Ising asymmetric ladder, with J₁, J₂, J₃, J₄, J₅ and h

Each cell of an infinite asymmetric ladder has spins a and b, each ±1. A prime marks a spin of the previous cell, and a double prime one of the cell before that. The energy is the sum over cells of w = J₁ab + J₂aa′ + J₃bb′ + J₄aba′b′ + J₅bb″ − h(a + b). Bound the least energy per cell, E₀, over all sequences, for (J₁, J₂, J₃, J₄, J₅, h) = (6, 4, −3, 7, 7, 9), (6, 4, 1, −2, 3, 9) and (2, 6, −4, −2, 7, 6).

Write a cell (a, b) as U = ++, X = +−, Y = −+ or D = −−. A sequence is a walk v → v′ on 16 states, the last two cells, and w(x) is the cost of appending x. For any function u, u(v′) − u(v) telescopes, so E₀ ≥ min [w + u(v′) − u(v)] over all steps. Any cycle's mean cost is an upper bound, and the best u reaches the minimum mean cycle.

For (6, 4, −3, 7, 7, 9), no step is cheaper than appending U to XY, so E₀ ≥ 6 − 4 − 3 − 7 − 7 − 18 = −33. Howard's policy iteration chooses one step p from each state, at first the cheapest. It keeps the best cycle, reroutes the states that miss it, and solves u(v) = w − (cycle mean) + u(v′) along p. The next round takes the steps of least w + u(v′). The table gives each round's p, after rerouting, and its u.

v | w(U) | w(X) | w(Y) | w(D) | p₁ | u₁ | p₂ | u₂ | p₃ | u₃
UU | 3 | −13 | −13 | 23 | X | 3 | X | 18/5 | X | 18/5
UX | −5 | −5 | 7 | 3 | U | 0 | X | 0 | X | 0
UY | −19 | −7 | 9 | 17 | U | 0 | U | 6/5 | U | 6/5
UD | 1 | −27 | 1 | 25 | X | −25 | X | −22 | X | −22
XU | −11 | 1 | −27 | 37 | Y | −11 | Y | −46/5 | Y | −46/5
XX | −19 | 9 | −7 | 17 | U | −14 | U | −58/5 | U | −58/5
XY | −33 | 7 | −5 | 31 | U | −14 | U | −64/5 | U | −64/5
XD | −13 | −13 | −13 | 39 | U | −8 | X | −8 | Y | −46/5
YU | 3 | −13 | −13 | 23 | X | 3 | X | 18/5 | X | 18/5
YX | −5 | −5 | 7 | 3 | U | 0 | X | 0 | X | 0
YY | −19 | −7 | 9 | 17 | U | 0 | U | 6/5 | U | 6/5
YD | 1 | −27 | 1 | 25 | X | −25 | X | −22 | X | −22
DU | −11 | 1 | −27 | 37 | Y | −11 | Y | −46/5 | Y | −46/5
DX | −19 | 9 | −7 | 17 | U | −14 | U | −58/5 | U | −58/5
DY | −33 | 7 | −5 | 31 | U | −14 | U | −64/5 | U | −64/5
DD | −13 | −13 | −13 | 39 | U | −8 | X | −8 | Y | −46/5

Gaps are relative to the full range of the energy per cell, from the minimum to the maximum mean cycle, 278/5.
Round 1: repeating (UYUX) gives E₀ ≤ −16. A worst step, UX → XX, gives E₀ ≥ −5 − 14 = −19, a gap of 5.4%.
Round 2: repeating (XUYUX) gives E₀ ≤ −83/5. A worst step, XD → DY, gives E₀ ≥ −13 − 64/5 + 8 = −89/5, a gap of 2.2%.
Round 3: repeating (XUYUX) gives E₀ ≤ −83/5. Take u = u₃. Then no excess Δ = w + u(v′) − u(v) + 83/5 is negative:

v | u | Δ(U) | Δ(X) | Δ(Y) | Δ(D)
UU | 18/5 | 98/5 | 0 | 6/5 | 14
UX | 0 | 12/5 | 0 | 54/5 | 52/5
UY | 6/5 | 0 | 42/5 | 128/5 | 52/5
UD | −22 | 152/5 | 0 | 134/5 | 272/5
XU | −46/5 | 92/5 | 134/5 | 0 | 204/5
XX | −58/5 | 0 | 128/5 | 42/5 | 36
XY | −64/5 | 0 | 182/5 | 128/5 | 192/5
XD | −46/5 | 18/5 | 6/5 | 0 | 278/5
YU | 18/5 | 98/5 | 0 | 6/5 | 14
YX | 0 | 12/5 | 0 | 54/5 | 52/5
YY | 6/5 | 0 | 42/5 | 128/5 | 52/5
YD | −22 | 152/5 | 0 | 134/5 | 272/5
DU | −46/5 | 92/5 | 134/5 | 0 | 204/5
DX | −58/5 | 0 | 128/5 | 42/5 | 36
DY | −64/5 | 0 | 182/5 | 128/5 | 192/5
DD | −46/5 | 18/5 | 6/5 | 0 | 278/5

Δ vanishes along UY → YU → UX → XX → XU → UY, which repeats (UXXUY), so E₀ = (J₂ + J₃ − J₁ − 3J₄ − 3J₅ − 4h)/5 = −83/5. No other cycle ties. A cheapest fault, …(UXXUY) UY (UXXUY)…, pays 6/5 on YU → UY. Now vary J₃ alone. As E₀ is concave, certificates at the crossings and limits (not shown) prove the whole table.

a ground state | E₀ | range
(UY) | J₃ − 13 | J₃ ≤ −15/4
(UXXUY) | (J₃ − 80)/5 | −15/4 ≤ J₃ ≤ 0
(UXUY) | −16 | 0 ≤ J₃ ≤ 6
(UXY) | (−42 − J₃)/3 | 6 ≤ J₃ ≤ 27/2
(UX) | −5 − J₃ | J₃ ≥ 27/2

For (6, 4, 1, −2, 3, 9), no step is cheaper than appending U to XD, so E₀ ≥ 6 − 4 − 1 − 2 − 3 − 18 = −22.

v | w(U) | w(X) | w(Y) | w(D) | p₁ | u₁ | p₂ | u₂ | p₃ | u₃
UU | −6 | −4 | −4 | 14 | U | 0 | Y | 7 | Y | 38/5
UX | −4 | −6 | −10 | 20 | Y | −14 | X | 5 | X | 22/5
UY | −10 | −16 | 0 | 26 | X | −24 | X | 0 | X | 0
UD | −16 | −10 | 2 | 24 | U | −16 | X | 1 | U | −14/5
XU | −12 | 2 | −10 | 20 | U | −6 | Y | 1 | Y | 8/5
XX | −10 | 0 | −16 | 26 | Y | −20 | Y | 0 | Y | −6/5
XY | −16 | −10 | −6 | 32 | U | −10 | Y | 5 | U | 16/5
XD | −22 | −4 | −4 | 30 | U | −22 | U | −10 | U | −44/5
YU | −6 | −4 | −4 | 14 | U | 0 | Y | 7 | Y | 38/5
YX | −4 | −6 | −10 | 20 | Y | −14 | X | 5 | X | 22/5
YY | −10 | −16 | 0 | 26 | X | −24 | X | 0 | X | 0
YD | −16 | −10 | 2 | 24 | U | −16 | X | 1 | U | −14/5
DU | −12 | 2 | −10 | 20 | U | −6 | Y | 1 | Y | 8/5
DX | −10 | 0 | −16 | 26 | Y | −20 | Y | 0 | Y | −6/5
DY | −16 | −10 | −6 | 32 | U | −10 | Y | 5 | U | 16/5
DD | −22 | −4 | −4 | 30 | U | −22 | U | −10 | U | −44/5

Gaps are relative to the full range, 208/5.
Round 1: repeating (U) gives E₀ ≤ −6. A worst step, UU → UY, gives E₀ ≥ −4 − 24 = −28, a gap of 53%.
Round 2: repeating (YYXX) gives E₀ ≤ −11. A worst step, UD → DU, gives E₀ ≥ −16 + 1 − 1 = −16, a gap of 12%.
Round 3: repeating (XXYUY) gives E₀ ≤ −58/5. Take u = u₃. Then no excess Δ = w + u(v′) − u(v) + 58/5 is negative:

v | u | Δ(U) | Δ(X) | Δ(Y) | Δ(D)
UU | 38/5 | 28/5 | 22/5 | 0 | 76/5
UX | 22/5 | 24/5 | 0 | 2/5 | 92/5
UY | 0 | 46/5 | 0 | 58/5 | 174/5
UD | −14/5 | 0 | 16/5 | 98/5 | 148/5
XU | 8/5 | 28/5 | 82/5 | 0 | 136/5
XX | −6/5 | 22/5 | 58/5 | 0 | 30
XY | 16/5 | 0 | 14/5 | 12/5 | 188/5
XD | −44/5 | 0 | 76/5 | 98/5 | 208/5
YU | 38/5 | 28/5 | 22/5 | 0 | 76/5
YX | 22/5 | 24/5 | 0 | 2/5 | 92/5
YY | 0 | 46/5 | 0 | 58/5 | 174/5
YD | −14/5 | 0 | 16/5 | 98/5 | 148/5
DU | 8/5 | 28/5 | 82/5 | 0 | 136/5
DX | −6/5 | 22/5 | 58/5 | 0 | 30
DY | 16/5 | 0 | 14/5 | 12/5 | 188/5
DD | −44/5 | 0 | 76/5 | 98/5 | 208/5

Δ vanishes along XY → YU → UY → YX → XX → XY, which repeats (UYXXY), so E₀ = (J₃ + J₄ − 3J₁ − 3J₂ − 3J₅ − 2h)/5 = −58/5. No other cycle ties. A cheapest fault, …(UYXXY) UYXY (UYXXY)…, pays 2/5 on YX → XY. Now vary h ≥ 0 alone.

a ground state | E₀ | range
(XXYY) | −11 | 0 ≤ h ≤ 15/2
(UYXXY) | (−40 − 2h)/5 | 15/2 ≤ h ≤ 10
(UYXY) | (−14 − h)/2 | 10 ≤ h ≤ 38/3
(U) | 12 − 2h | h ≥ 38/3

For (2, 6, −4, −2, 7, 6), no step is cheaper than appending U to XY, so E₀ ≥ 2 − 6 − 4 + 2 − 7 − 12 = −25.

v | w(U) | w(X) | w(Y) | w(D) | p₁ | u₁ | p₂ | u₂ | p₃ | u₃
UU | −3 | 3 | −3 | 3 | U | 0 | Y | 8 | Y | 10
UX | 9 | −9 | 1 | −1 | X | −38 | X | 2 | D | 0
UY | −11 | −13 | 5 | 19 | X | −48 | X | 0 | X | 0
UD | −7 | −17 | 17 | 7 | X | −46 | X | −6 | X | −6
XU | −17 | 17 | −17 | 17 | U | −14 | Y | −6 | Y | −4
XX | −5 | 5 | −13 | 13 | Y | −32 | Y | 0 | Y | −2
XY | −25 | 1 | −9 | 33 | U | −22 | Y | 2 | U | −2
XD | −21 | −3 | 3 | 21 | U | −32 | U | −16 | U | −12
YU | −3 | 3 | −3 | 3 | U | 0 | Y | 8 | Y | 10
YX | 9 | −9 | 1 | −1 | X | −38 | X | 2 | D | 0
YY | −11 | −13 | 5 | 19 | X | −48 | X | 0 | X | 0
YD | −7 | −17 | 17 | 7 | X | −46 | X | −6 | X | −6
DU | −17 | 17 | −17 | 17 | U | −14 | Y | −6 | Y | −4
DX | −5 | 5 | −13 | 13 | Y | −32 | Y | 0 | Y | −2
DY | −25 | 1 | −9 | 33 | U | −22 | Y | 2 | U | −2
DD | −21 | −3 | 3 | 21 | U | −32 | U | −16 | U | −12

Gaps are relative to the full range, 38.
Round 1: repeating (U) gives E₀ ≤ −3. A worst step, UU → UY, gives E₀ ≥ −3 − 48 = −51, a gap of 126%.
Round 2: repeating (YYXX) gives E₀ ≤ −11. A worst step, UX → XD, gives E₀ ≥ −1 − 16 − 2 = −19, a gap of 21%.
Round 3: repeating (XDUY) gives E₀ ≤ −13. Take u = u₃. Then no excess Δ = w + u(v′) − u(v) + 13 is negative:

v | u | Δ(U) | Δ(X) | Δ(Y) | Δ(D)
UU | 10 | 10 | 6 | 0 | 0
UX | 0 | 18 | 2 | 12 | 0
UY | 0 | 12 | 0 | 18 | 26
UD | −6 | 8 | 0 | 34 | 14
XU | −4 | 10 | 34 | 0 | 28
XX | −2 | 6 | 18 | 0 | 16
XY | −2 | 0 | 16 | 6 | 42
XD | −12 | 0 | 20 | 26 | 34
YU | 10 | 10 | 6 | 0 | 0
YX | 0 | 18 | 2 | 12 | 0
YY | 0 | 12 | 0 | 18 | 26
YD | −6 | 8 | 0 | 34 | 14
DU | −4 | 10 | 34 | 0 | 28
DX | −2 | 6 | 18 | 0 | 16
DY | −2 | 0 | 16 | 6 | 42
DD | −12 | 0 | 20 | 26 | 34

Δ vanishes along XD → DU → UY → YX → XD, which repeats (UYXD), so E₀ = −J₂ − J₅ = −13. The only other such cycle, (UDXY), shares no state with it, so there is no residual entropy. Now vary J₃ alone.

a ground state | E₀ | range
(UY) | J₃ − 3 | J₃ ≤ −11
(UYXXY) | (J₃ − 59)/5 | −11 ≤ J₃ ≤ −6
(UYXD) | −13 | −6 ≤ J₃ ≤ 6
(UYXYUD) | (−33 − J₃)/3 | 6 ≤ J₃ ≤ 12
(XY) | −3 − J₃ | J₃ ≥ 12